A waveguide of width 5 with two bulges

x | 0 | 1 | 2 | 5 | 7 | 9 | 10 | 12 | 18 | 21 | 23 | 27
ceiling | 5 | 4 | 4 | 5 | 6 | 6 | 5 | 4 | 4 | 5 | 6 | 5
floor | 0 | 1 | 1 | 0 | −1 | −1 | 0 | 1 | 1 | 0 | −1 | 0

Two hard walls run straight between these heights, and level beyond them. Bound the eigenvalues λₙ of −∇² below the continuum.

Bounds are rounded outwards (lower ones down, upper ones up), and all levels with the potential V are rounded down. Gaps and percentages come from the printed numbers, and those over 300% keep two significant digits.

The continuum's edge is π²/25 = 0.3947842. A cross-section of width w costs at least V = π²/w², so the lowest level of −f″ + Vf is a lower bound. Trial states f(x) times the local transverse ground state instead see W = V + (π²(a² + ab + b²)/3 + (a − b)²/4)/w², where a and b are the floor's and ceiling's slopes. So every level of −f″ + Wf is an upper bound (Born–Huang).

x | w | a, b | Ww²
0 to 1 | 5 to 3 | 1, −1 | 4π²/3 + 1 = 14.16
1 to 2 | 3 | 0, 0 | π² = 9.870
2 to 5 | 3 to 5 | −1/3, 1/3 | 28π²/27 + 1/9 = 10.35
5 to 7 | 5 to 7 | −1/2, 1/2 | 13π²/12 + 1/4 = 10.94
7 to 9 | 7 | 0, 0 | π² = 9.870
9 to 10 | 7 to 5 | 1, −1 | 4π²/3 + 1 = 14.16
10 to 12 | 5 to 3 | 1/2, −1/2 | 13π²/12 + 1/4 = 10.94
12 to 18 | 3 | 0, 0 | π² = 9.870
18 to 21 | 3 to 5 | −1/3, 1/3 | 28π²/27 + 1/9 = 10.35
21 to 23 | 5 to 7 | −1/2, 1/2 | 13π²/12 + 1/4 = 10.94
23 to 27 | 7 to 5 | 1/4, −1/4 | 49π²/48 + 1/16 = 10.14

At the energy edge − κ², the solution that decays on the left starts with f′/f = κ. By Sturm, a level lies lower exactly if f has a node or ends with f′/f < −κ. In unit steps, integrate with each step's least V at κ = 0.27, and with its largest W at κ = 0.096. The integration carries unrounded values.

to x | w there | least V | f′/f | largest W | f′/f
1 | 3 | 0.395 | 0.270 | 1.573 | 0.901
2 | 3 | 1.097 | 0.733 | 1.097 | 0.854
3 | 11/3 | 0.734 | 0.666 | 1.150 | 0.870
4 | 13/3 | 0.526 | 0.528 | 0.770 | 0.683
5 | 5 | 0.395 | 0.395 | 0.551 | 0.510
6 | 6 | 0.274 | 0.247 | 0.438 | 0.374
7 | 7 | 0.201 | 0.097 | 0.304 | 0.209
8 | 7 | 0.201 | −0.026 | 0.201 | 0.011
9 | 7 | 0.201 | −0.156 | 0.201 | −0.184
10 | 5 | 0.201 | −0.336 | 0.566 | −0.016
11 | 4 | 0.395 | −0.394 | 0.684 | 0.260
12 | 3 | 0.617 | −0.195 | 1.216 | 0.761
13 | 3 | 1.097 | 0.506 | 1.097 | 0.827
14 | 3 | 1.097 | 0.802 | 1.097 | 0.840
15 | 3 | 1.097 | 0.866 | 1.097 | 0.843
16 | 3 | 1.097 | 0.878 | 1.097 | 0.843
17 | 3 | 1.097 | 0.880 | 1.097 | 0.843
18 | 3 | 1.097 | 0.880 | 1.097 | 0.843
19 | 11/3 | 0.734 | 0.700 | 1.150 | 0.869
20 | 13/3 | 0.526 | 0.538 | 0.770 | 0.683
21 | 5 | 0.395 | 0.399 | 0.551 | 0.510
22 | 6 | 0.274 | 0.250 | 0.438 | 0.374
23 | 7 | 0.201 | 0.098 | 0.304 | 0.209
24 | 13/2 | 0.201 | −0.025 | 0.240 | 0.046
25 | 6 | 0.234 | −0.119 | 0.282 | −0.059
26 | 11/2 | 0.274 | −0.190 | 0.335 | −0.117
27 | 5 | 0.326 | −0.229 | 0.406 | −0.110

The first ends above −0.27 with no node, so no level is below 0.3218. The second ends below −0.096, so λ₁ ≤ 0.3856. These and finer steps give these levels, where with V only the first is a bound:

step | levels with V | with W
1 | 0.3248, 0.3318 | 0.3844
1/4 | 0.3421, 0.3545 | 0.3657
1/32 | 0.3476, 0.3624 | 0.3601, 0.39272

Cutting off a lead 1.5 widths down with a Robin wall of coefficient κ leaves a tail that costs at least its threshold minus κ². So λₙ is at least the smaller of that and the cut region's n-th level, which finite elements bound by Lehmann–Goerisch. The same functions, with tails that decay at the rate κ, give upper bounds. Binding is the edge minus the upper bound.

n | κ | lower | upper | binding/edge | gap/binding
1 | 0.1949 | 0.356758 | 0.356760 | 9.63% | 0.0053%
2 | 0.09866 | 0.385046 | 0.385048 | 2.47% | 0.021%

Neumann cuts at x = 0 and 27 leave level 3 at or above 0.6386, so exactly two levels lie below the edge. Of the binding energies of the first two, in steps of 1/32, V gives 124% and 330%, and W gives 91% and 21%.